Delsarte–Yudin bounds for 59 pure states on ℂP² with the image-screened repulsion 1/r − 1/√(r² + 0.36)

N = 59 pure states of a system with 3 levels act as classical particles. Unit vectors x and y have the distance r = √(1 − |⟨x,y⟩|²). The energy E sums 1/r − 1/√(r² + 0.36) over all 1711 pairs, and E₀ is its minimum.

Bounds are rounded outwards (lower ones down, upper ones up). Gaps come from the printed bounds, and shares of the gap are rounded so that they add up.

Write 1/r − 1/√(r² + 0.36) as f(t), with t = |⟨x,y⟩|². The zonal polynomials of ℂP² are P₁ = (3t − 1)/2, P₂ = (10t² − 8t + 1)/3, P₃ = (35t³ − 45t² + 15t − 1)/4, P₄ = (126t⁴ − 224t³ + 126t² − 24t + 1)/5, P₅ = (462t⁵ − 1050t⁴ + 840t³ − 280t² + 35t − 1)/6, … By the addition theorem, each structure factor S_k = 1 + (2/59) Σ_pairs P_k(t) is a sum of squares. For h = Σ c_k P_k,
E = 1740.5 c₀ − 29.5 h(1) + Σ_pairs (f − h) + 29.5 Σ_(k≥1) c_k S_k,
so E₀ ≥ 1740.5 c₀ − 29.5 h(1) if h ≤ f and c₁, c₂, … ≥ 0.

Where should h touch f? The uniform moments are ⟨t^j⟩ = 1/3, 1/6, 1/10, 1/15, 1/21, … If S₁ to S_m vanished, a particle's 58 partners would have Σ t^j = 59⟨t^j⟩ − 1 = 56/3, 53/6, 49/10, 44/15, 38/21, … up to j = m. Rule m, the Gauss or Radau quadrature for these sums, puts w partners at each root t of a polynomial. As f's derivatives are nonnegative, its Hermite interpolant there is an h ≤ f. Each has c_k ≥ 0, and proves E₀ ≥ 29.5 Σ w f. The last column is the rule's own 1 + Σ w P_(m+1)(t), which no real configuration can make negative. All entries are calculated from the unrounded t and w.
m | polynomial | t (w) | f(t) | lower bound | S_(m+1)
1 | 87t − 28 | 0.322 (58) | 0.2329 | 398.4 | −9.4
2 | t(112t − 53) | 0 (18.55), 0.473 (39.45) | 0.1425, 0.3159 | 445.5 | −6.3
3 | 500t² − 364t + 41 | 0.139 (34.44), 0.589 (23.56) | 0.1728, 0.4206 | 467.89 | −2.3
4 | t(205t² − 175t + 29) | 0 (7.8), 0.225 (31.94), 0.629 (18.26) | 0.1425, 0.1973, 0.4716 | 472.73 | 0.11
At m = 5, 805t³ − 675t² + 105t + 1 has a root outside (0, 1). Rule 4 has S₆ = 4.9, S₇ = −1.3, S₈ = 0.69, S₉ = 1.0, S₁₀ = 1.6.

For an explicit h of degree 4, round the nodes to 0, 0.23, 0.23, 0.63, 0.63 (doubled where h is tangent). Calculated unrounded and shown to 5 decimals, f's divided differences are
order 0: 0.14251, 0.19888, 0.19888, 0.47358, 0.47358
order 1: 0.24512, 0.32376, 0.68673, 1.41996
order 2: 0.34189, 0.90745, 1.83306
order 3: 0.89771, 2.31403
order 4: 2.24813
h = 0.14251 + 0.24512t + 0.34189t(t − 0.23) + 0.89771t(t − 0.23)² + 2.24813t(t − 0.23)²(t − 0.63)
= 0.14251 + 0.13905t + 0.69938t² − 1.55275t³ + 2.24813t⁴
= 0.30002 + 0.52975 P₁ + 0.47803 P₂ + 0.2793 P₃ + 0.08921 P₄.
Here f − h = t(t − 0.23)²(t − 0.63)² f⁽⁵⁾(ξ)/120 ≥ 0, h(1) = 1.67631 and E₀ ≥ 472.7.

Rule 4 violates S₇ ≥ 0. Linear programs go further, with h ≤ f proved in interval arithmetic.
degree | k > 4 held at S_k ≈ 0 | nearest shells t (w) with w ≥ 0.01, uncertified | lower bound | next S_k ≤ −0.002 (k ≤ 18) | seconds
7 | 7 | 0.02 (9.96), 0.239 (30.23), 0.632 (17.81) | 472.95 | S₈ = −0.52 | 0.06
8 | 7, 8 | 0.089 (7.54), 0.252 (27.31), 0.633 (17.55) | 473.05 | – | 0.1

The best of 1000 numerical descents has, numerically, 59 inequivalent sites, with t from 0.0001 to 0.714. Its verified energy gives 473.05 ≤ E₀ ≤ 474.19. Random positions average 550.87, so the correlation energy (the amount that the upper bound saves) is 76.68. Relative to the correlation energy, the gap is 99% at degree 1, 37% at 2, 8.2% at 3, 1.9% at 4, 1.6% at 7 and 1.5% at 8.

Of the remaining gap of 1.14, Σ (f − h) supplies 59.4% (all shares are uncertified, and from unrounded values). Here the trial's pairs are assigned to the relaxed optimum's nearest shell in t:
r | partners, relaxed | partners, trial | share of gap
0.606 | 17.5 | 17.53 | 47.9%
0.865 | 27.3 | 24.71 | 10.4%
0.955 | 7.54 | 9.9 | 0.6%
1.000 | 5.61 | 5.86 | 0.5%
The S_k supply 40.6%. Forbidding P_k at degree 8 adds the last column to the relative gap. A 0 means zero within the solvers' tolerance.
k | c_k | relaxed S_k | trial S_k | share of gap | loss
1 | 0.527 | 0 | 4.1×10⁻⁵ | 0.1% | 254%
2 | 0.472 | 0 | 0.00096 | 1.2% | 83%
3 | 0.271 | 0 | 0.0037 | 2.6% | 32%
4 | 0.0840 | 0 | 0.039 | 8.7% | 5.3%
5 | 0 | 0.44 | 0.98 | 0% | 0
6 | 0 | 3.9 | 2.7 | 0% | 0
7 | 0.0132 | 0 | 0.50 | 17.3% | 0.41%
8 | 0.00772 | 0 | 0.53 | 10.7% | 0.13%

No slack term can exceed the gap, so a ground state has every r ≥ 0.24 (by interval bounds on the last f − h; the trial's least is 0.535) and S₁ ≤ 1.14/(29.5c₁) ≤ 0.074.